Local-energy lower bounds in the singlet M = 0⁻ sector of charges −1, −1, +2 with masses 1, 1, 1 in a plane

Particles 1, 2 and 3 have charges −1, −1, +2 and masses 1, 1, 1, and move in a continuous plane, with 1/r potentials. The first two are identical, with spin ½. With ħ = 1,
H = p₁²/2 + p₂²/2 + p₃²/2 − 2/r₁ − 2/r₂ + 1/r₁₂,
where r₁ and r₂ are measured from particle 3 and p₃ = −p₁ − p₂.
The singlet M = 0⁻ sector has angular momentum 0, odd parity under reflection and symmetry in the positions of 1 and 2. It has no s orbitals, so its continuum starts at E∞ = −4/9, the 2p energy of the pair (1, 3), whose reduced mass is 0.5. Bound the bottom E₁ of its spectrum from below without knowing any higher level, with gaps relative to the binding energy B = E∞ − E₁.

Bounds and the final range are rounded outwards (lower ends down, upper ends up). Gaps come from the printed numbers.

Barta's inequality. Every function of the sector is A times a function of r₁, r₂, r₁₂, with A = x₁y₂ − y₁x₂. Exchange symmetry forces a node on r₁ = r₂. Take φ = N exp(−S) with N = A(r₂² − r₁²), which needn't be normalizable. Writing ψ = φf gives ⟨H⟩ = ∫ |φ|² Σᵢ|∇ᵢf|²/(2mᵢ) + ⟨Hφ/φ⟩, so E₁ is at least the infimum of the local energy Hφ/φ = V + Σᵢ(ΔᵢS − |∇ᵢS|² + 2∇ᵢS·∇ᵢN/N)/(2mᵢ), as the kinetic energy annihilates N. The poles of the potential V cancel if S's slope in each distance is exactly that pair's reduced mass times its attraction, divided by ½ (in a plane) plus the order of N's zero where that pair meets, here 0.5 × 2/1.5 and −0.5 × 1/2.5. That gives S₀ = (2/3)r₁ + (2/3)r₂ − 0.2r₁₂ and, with θᵢ the angle at particle i,
Hφ/φ = −209/225 + (2/15) cos θ₁ + (2/15) cos θ₂ − (4/9) cos θ₃ + (8/3 + (4/3) cos θ₃)/(r₁ + r₂),
whose last term is positive and vanishes far out. The rest is least on a straight line, since a stationary triangle would need all three cosines' coefficients to share a strict sign. With particle 1, 2 or 3 in the middle it is −103/75, −103/75 or −49/225, so E₁ ≥ −103/75. Dropping the repulsion and p₃² gives −272/225, which is better. From above, 142 Hylleraas terms give E₁ ≤ −0.505371, which sets the scale B ≈ 0.06093.

Cubic corrections. Take S = S₀ + P/(ℓ² + r₁² + r₂²) with ℓ = 10, where the cubic P leaves those slopes unchanged wherever two particles meet. Hφ/φ is concave in P, so the best P solves a convex problem. Its terms were dropped one at a time, always the one least missed on a sample of triangles. The table admits them in the reverse order, and gives the best bound so far:
term added | E₁ ≥ | gap/B
(r₁³ + r₂³) | −0.923 | 6.9
(r₁ + r₂)(r₁r₂ − r₁₂²) | −0.694 | 3.1
[r₁r₂(r₁ + r₂ − r₁₂) + r₁₂(r₁² + r₂²)/2] | −0.692 | 3.1
r₁₂³ | −0.638 | 2.2
r₁₂² | −0.609 | 1.7
(r₁² + r₂²) | −0.609 | 1.7
With all the terms, ℓ = 2 gives −0.679, ℓ = 5 gives −0.638, ℓ = 30 gives −0.673 and ℓ = 60 gives −0.752.

Certificates. Clearing denominators turns Hφ/φ − E into a polynomial of degree 12, and its Bernstein coefficients are checked to be nonnegative on boxes of size and shape that cover all triangles, however large. With P's coefficients rounded, which can cost a little,
P = −0.67(r₁³ + r₂³) proves E₁ ≥ −0.923;
P = −0.31(r₁³ + r₂³) − 0.16(r₁ + r₂)(r₁r₂ − r₁₂²) proves E₁ ≥ −0.697;
P = 0.526r₁₂² − 0.456(r₁³ + r₂³) − 0.145r₁₂³ − 0.29(r₁ + r₂)(r₁r₂ − r₁₂²) + 0.22[r₁r₂(r₁ + r₂ − r₁₂) + r₁₂(r₁² + r₂²)/2] proves E₁ ≥ −0.609. On a few triangles, the local energy of S₀ compares as follows with that for the last P, whose three parts use the unrounded slopes:
r₁, r₂, r₁₂ | Hφ/φ for S₀ | S's three slopes | V | terms linear in S | quadratic term | Hφ/φ
3, 6, 6 | −0.56 | 0.602, 0.424, −0.0416 | −0.83 | 0.85 | −0.59 | −0.57
3, 15, 12 | −1.15 | 0.639, 0.170, 0.0728 | −0.72 | 0.78 | −0.52 | −0.46
6, 30, 30 | −0.75 | 0.689, 0.136, 0.118 | −0.3667 | 0.3742 | −0.5407 | −0.5332
9, 12, 15 | −0.62 | 0.464, 0.288, 0.113 | −0.32 | 0.15 | −0.37 | −0.54
12, 15, 3 | −1.23 | 0.444, 0.299, −0.0993 | 0.03 | 0.05 | −0.44 | −0.36
18, 24, 30 | −0.68 | 0.437, 0.221, 0.175 | −0.16 | 0.05 | −0.35 | −0.46

What holds the cubic bound down at ℓ = 10. The dual optimum (uncertified) is a distribution over the triangles where Hφ/φ is least, here with r₁ ≤ r₂. Each row merges nearby triangles and shows the heaviest:
weight | r₁, r₂, r₁₂
28% | 1.74, 5.47, 3.73 (flat)
26% | infinitely large, as ≈ 0 : 1.00 : 1.00 (flat)
24% | 9.4, 25.3, 33.6
22% | 7.0, 7.3, 12.2
< 1% | all others

Higher degrees. Take S = S₀ + P/(ℓ² + r₁² + r₂²)ⁿ, with P of degree 2n + 1 and ℓ from a coarse scan:
n | coefficients | ℓ | E₁ ≥ | gap/B | seconds
1 | 6 | 10 | −0.609 | 1.7 | 0.6
2 | 23 | 20 | −0.51028 | 0.081 | 4
3 | 55 | 20 | −0.506013 | 0.011 | 20
4 | 106 | 10 | −0.505484 | 0.0019 | 90
So −0.505484 ≤ E₁ ≤ −0.505371. The binding energy lies between 0.060926 and 0.061040.